A ladder of bounds on the lowest ¹A₁, ³A₁ and ³B₂ levels of HeH₅⁵⁺ (2 × 3 ladder, R = 2 bohr)

Two electrons move in the continuum around fixed nuclei: H(1), He and H(2) are one row of a square grid of spacing R, and H(3), H(4) and H(5) lie beside them in that order, where R = 2. In atomic units Ĥ = h₁ + h₂ + 1/r₁₂, with h = −∇²/2 − 1/r_H(1) − 2/r_He − 1/r_H(2) − 1/r_H(3) − 1/r_H(4) − 1/r_H(5). Energies omit the nuclear repulsion, 4·1/2 + 3·2/2 + 2·1/2.828 + 2·2/2.828 + 2·1/4 + 2·1/4.472 ≈ 8.069. The point group is C2v, with H(1) at (0, −2.00, −0.86), He at (0, 0, −0.86), H(3) at (0, −2.00, 1.14) and H(4) at (0, 0, 1.14) and the others placed by symmetry. In each of the sectors ¹A₁ (totally symmetric), ³A₁ and ³B₂ (transforming like y), the levels are E₀ ≤ E₁ ≤ …, with each multiplet counted once. Enclose E₀.

Bounds are rounded outwards (lower ones and ρ down, upper ones up). Percentage gaps come from the printed numbers.

The simplest bound unites the centres. With the hydrogen-like g_A = −∇²/2 − 7/r_A, h = (1/7)g_H(1) + (2/7)g_He + (1/7)g_H(2) + (1/7)g_H(3) + (1/7)g_H(4) + (1/7)g_H(5), so dropping the repulsion and filling each g's shells gives at least −49 for singlets (1s²) and −30.625 for triplets (1s 2s). The states of h below −1.06 are counted by the eigenvalues above 1 of its Birman–Schwinger kernel. Expanding that in 1710 Sturmians, with a bound on the rest, shows that eigenvalue number 31 is at most 0.974, so there are only 30: 13×a₁ + 8×b₂ + 6×b₁ + 3×a₂. Gaussian orbitals |i⟩ approximate those, and 3×a₁ + a₂ + b₂ + b₁ more allow for correlation. Bounds on their residuals prove h ≥ Σ eᵢ|i⟩⟨i| − 1.06(1 − P), where P projects on all 36. These are the main ones used below, with their radius about the centre of charge, their mean inverse distance from each kind of centre (which shows where they sit) and their e:

orbital | √⟨r²⟩ | ⟨1/r_H(1)⟩ | ⟨1/r_He⟩ | ⟨1/r_H(3)⟩ | ⟨1/r_H(4)⟩ | e
1a₁ | 1.16 | 0.50 | 1.94 | 0.37 | 0.54 | −4.243
2a₁ | 1.67 | 0.40 | 0.69 | 0.54 | 1.05 | −3.110
1b₂ | 2.04 | 0.63 | 0.57 | 0.51 | 0.48 | −2.970
3a₁ | 2.28 | 0.69 | 0.55 | 0.43 | 0.55 | −2.607
2b₂ | 2.4 | 0.50 | 0.47 | 0.62 | 0.48 | −2.368
4a₁ | 2.5 | 0.42 | 0.55 | 0.64 | 0.52 | −2.102
5a₁ | 2.4 | 0.40 | 0.60 | 0.37 | 0.56 | −2.059
3b₂ | 2.8 | 0.49 | 0.51 | 0.40 | 0.43 | −1.813

¹A₁ has 16·17/2 (a₁⊗a₁) + 9·10/2 (b₂⊗b₂) + 7·8/2 (b₁⊗b₁) + 4·5/2 (a₂⊗a₂) = 219 configurations. ³A₁ has 16·15/2 (a₁⊗a₁) + 9·8/2 (b₂⊗b₂) + 7·6/2 (b₁⊗b₁) + 4·3/2 (a₂⊗a₂) = 183 configurations. ³B₂ has 16·9 (a₁⊗b₂) + 7·4 (b₁⊗a₂) = 172 configurations. Without repulsion a configuration has its bare energy, the sum of its e. A state with an electron outside P is only known to lie above −4.243 − 1.06 = −5.303, a ceiling on every bound from these orbitals. Bazley's projection restores part of the repulsion: by Cauchy–Schwarz, 1/r₁₂ is at least the operator that is (Q r₁₂ Q)⁻¹ on a set Q of configurations and 0 elsewhere, so that replacement lowers every level.

Alone in Q, a configuration is lifted by 1/⟨r₁₂⟩, which is less than its true ⟨1/r₁₂⟩, while the others stay at their bare energies. The lowest few are:

sector | configuration | bare | ⟨r₁₂⟩ | bare + 1/⟨r₁₂⟩ | ⟨1/r₁₂⟩
¹A₁ | (1a₁)² | −4.243 − 4.243 = −8.486 | 1.141 | −7.61 | 1.21
¹A₁ | 1a₁ 2a₁ | −4.243 − 3.110 = −7.353 | 1.999 | −6.85 | 0.690
¹A₁ | 1a₁ 3a₁ | −4.243 − 2.607 = −6.850 | 2.281 | −6.41 | 0.554
¹A₁ | 1a₁ 4a₁ | −4.243 − 2.102 = −6.345 | 2.710 | −5.98 | 0.523
³A₁ | 1a₁ 2a₁ | −4.243 − 3.110 = −7.353 | 2.225 | −6.90 | 0.509
³A₁ | 1a₁ 3a₁ | −4.243 − 2.607 = −6.850 | 2.339 | −6.42 | 0.481
³A₁ | 1a₁ 4a₁ | −4.243 − 2.102 = −6.345 | 2.760 | −5.98 | 0.436
³A₁ | 1a₁ 5a₁ | −4.243 − 2.059 = −6.302 | 2.338 | −5.87 | 0.508
³B₂ | 1a₁ 1b₂ | −4.243 − 2.970 = −7.213 | 2.261 | −6.77 | 0.508
³B₂ | 1a₁ 2b₂ | −4.243 − 2.368 = −6.611 | 2.603 | −6.23 | 0.441
³B₂ | 2a₁ 1b₂ | −3.110 − 2.970 = −6.080 | 2.722 | −5.71 | 0.423
³B₂ | 1a₁ 3b₂ | −4.243 − 1.813 = −6.056 | 2.745 | −5.69 | 0.453

With Q made of all configurations of the lowest orbitals (160 s in all), each sector's first two levels are bounded as follows:

orbitals | size of Q in ¹A₁ | E₀ ≥ | E₁ ≥ | size of Q in ³A₁ | E₀ ≥ | E₁ ≥ | size of Q in ³B₂ | E₀ ≥ | E₁ ≥
1 | 1 | −7.610 | −7.353 | 0 | −7.353 | −6.850 | 0 | −7.213 | −6.611
2 | 3 | −7.595 | −6.850 | 1 | −6.904 | −6.850 | 0 | −7.213 | −6.611
3 | 4 | −7.592 | −6.850 | 1 | −6.904 | −6.850 | 2 | −6.770 | −6.611
4 | 7 | −7.582 | −6.799 | 3 | −6.903 | −6.422 | 3 | −6.764 | −6.611
6 | 10 | −7.578 | −6.797 | 4 | −6.902 | −6.422 | 6 | −6.760 | −6.216
9 | 20 | −7.564 | −6.774 | 11 | −6.886 | −6.418 | 11 | −6.759 | −6.212
13 | 38 | −7.557 | −6.766 | 25 | −6.883 | −6.414 | 23 | −6.747 | −6.211
30 | 154 | −7.545 | −6.757 | 124 | −6.878 | −6.403 | 122 | −6.742 | −6.197
33 | 187 | −7.538 | −6.750 | 154 | −6.874 | −6.402 | 144 | −6.741 | −6.197
36 | 219 | −7.515 | −6.738 | 183 | −6.872 | −6.399 | 172 | −6.739 | −6.195

For a normalized ψ of K symmetrized correlated Gaussians, λ = ⟨Ĥ⟩ is an upper bound and r = (Ĥ − λ)ψ is the residual. If λ < ρ ≤ E₁, then (Ĥ − E₀)(Ĥ − ρ) ≥ 0, which gives Temple's E₀ ≥ λ − ‖r‖²/(ρ − λ). Even with half its kinetic energy, h is certified to stay above −7.5. So with T the electrons' kinetic energy and any s > 0, Ĥ + c ≥ (T + s)/2 for c = 15 + s/2. Dividing the product by Ĥ + c discounts the residual's short wavelengths, and gives the weighted bound E₀ ≥ λ − μ(ρ + c)/(ρ − λ) for a certified μ ≥ 2⟨r|(T + s)⁻¹|r⟩. Both norms are rounded up far enough to cover the rounding of λ.

¹A₁ has ρ = −6.738, s = 5 and c = 17.5:

K | λ | ‖r‖² | μ | Temple's bound | weighted bound | seconds
4 | −7.384 | 4.76 | 0.0907 | −14.76 | −8.896 | 0.1
8 | −7.423 | 2.82 | 0.0415 | −11.54 | −8.076 | 0.3
16 | −7.441 | 2.05 | 0.0124 | −10.36 | −7.631 | 0.6
32 | −7.4465 | 0.959 | 0.00255 | −8.81 | −7.4853 | 2.0
64 | −7.44760 | 0.430 | 0.000470 | −8.054 | −7.45473 | 5.9
128 | −7.447798 | 0.242 | 6.46×10⁻⁵ | −7.789 | −7.448778 | 22
256 | −7.447822 | 0.0937 | 8.23×10⁻⁶ | −7.580 | −7.447947 | 94

In the last row ρ − λ = 0.709822, so the weighted bound subtracts 8.23×10⁻⁶·10.762/0.709822 ≤ 0.000125.

³A₁ has ρ = −6.399, s = 5 and c = 17.5:

K | λ | ‖r‖² | μ | Temple's bound | weighted bound | seconds
4 | −6.798 | 3.87 | 0.0729 | −16.50 | −8.827 | 0.1
8 | −6.833 | 2.67 | 0.0368 | −12.99 | −7.775 | 0.2
16 | −6.850 | 1.67 | 0.0138 | −10.56 | −7.190 | 0.6
32 | −6.8581 | 0.984 | 0.00352 | −9.01 | −6.9433 | 1.4
64 | −6.8595 | 0.548 | 0.000629 | −8.05 | −6.8747 | 5.1
128 | −6.85985 | 0.222 | 9.79×10⁻⁵ | −7.342 | −6.86221 | 20
256 | −6.859896 | 0.102 | 1.45×10⁻⁵ | −7.082 | −6.860246 | 72

In the last row ρ − λ = 0.460896, so the weighted bound subtracts 1.45×10⁻⁵·11.101/0.460896 ≤ 0.000350.

³B₂ has ρ = −6.195, s = 5 and c = 17.5:

K | λ | ‖r‖² | μ | Temple's bound | weighted bound | seconds
4 | −6.646 | 3.44 | 0.0793 | −14.28 | −8.634 | 0.1
8 | −6.697 | 2.80 | 0.0407 | −12.28 | −7.614 | 0.3
16 | −6.718 | 1.43 | 0.0134 | −9.46 | −7.008 | 0.6
32 | −6.7245 | 0.888 | 0.00369 | −8.41 | −6.8033 | 1.4
64 | −6.7261 | 0.498 | 0.000716 | −7.664 | −6.7414 | 5.1
128 | −6.72645 | 0.220 | 0.000114 | −7.141 | −6.72888 | 22
256 | −6.726497 | 0.115 | 1.87×10⁻⁵ | −6.943 | −6.726895 | 84

In the last row ρ − λ = 0.531497, so the weighted bound subtracts 1.87×10⁻⁵·11.305/0.531497 ≤ 0.000398.

Here are the lower bounds together. In brackets is each one's gap to the best upper bound, relative to the ionization energy (the ion's ground energy, from a separate trial function, less this level's upper bound: −4.240 + 7.447 = 3.207 for ¹A₁, −4.240 + 6.859 = 2.619 for ³A₁, −4.240 + 6.726 = 2.486 for ³B₂).

method | ¹A₁ | ³A₁ | ³B₂
united centres | −49 (1296%) | −30.625 (907%) | −30.625 (961%)
bare | −8.486 (32%) | −7.353 (19%) | −7.213 (20%)
Bazley, one configuration | −7.610 (5.1%) | −6.904 (1.7%) | −6.771 (1.8%)
Bazley, 36 orbitals | −7.515 (2.1%) | −6.872 (0.46%) | −6.739 (0.50%)
Temple | −7.580 (4.1%) | −7.082 (8.5%) | −6.943 (8.7%)
weighted | −7.447947 (0.0039%) | −6.860246 (0.013%) | −6.726895 (0.016%)
E₀ ∈ | [−7.447947, −7.447822] | [−6.860246, −6.859896] | [−6.726895, −6.726497]

³A₁ − ¹A₁ is in [0.587576, 0.588051], and the first row whose bound on ³A₁ proves that order is "bare". ³B₂ − ¹A₁ is in [0.720927, 0.721450], and the first row whose bound on ³B₂ proves that order is "bare". Adding at least 8.068 for the centres puts ¹A₁ above 0.620, at least 3.467 above separated ground-state He + H⁺ + H⁺ + H⁺ + H⁺ + H⁺ (at most −(2 − 5/16)² ≤ −2.847, by a screened 1s² trial function). Adding at least 8.068 for the centres puts ³A₁ above 1.207, at least 3.707 above separated ground-state He⁺ + H + H⁺ + H⁺ + H⁺ + H⁺ (−2 − 1/2 = −2.5). The lowest triplet is ³A₁, as the same methods give ³B₂ ≥ −6.726895, ³B₁ ≥ −6.145 and ³A₂ ≥ −5.717. The last trial functions have these means, which are not bounds (Σ runs over the electrons, and equivalent centres are averaged):

state | kinetic energy | r₁₂ | 1/r₁₂ | Σ1/r_H(1) | Σ1/r_He | Σ1/r_H(3) | Σ1/r_H(4)
¹A₁ | 2.759 | 1.54 | 0.866 | 1.008 | 3.160 | 0.775 | 1.186
³A₁ | 2.951 | 2.39 | 0.468 | 0.890 | 2.550 | 0.927 | 1.545
³B₂ | 2.648 | 2.48 | 0.457 | 1.104 | 2.387 | 0.916 | 1.017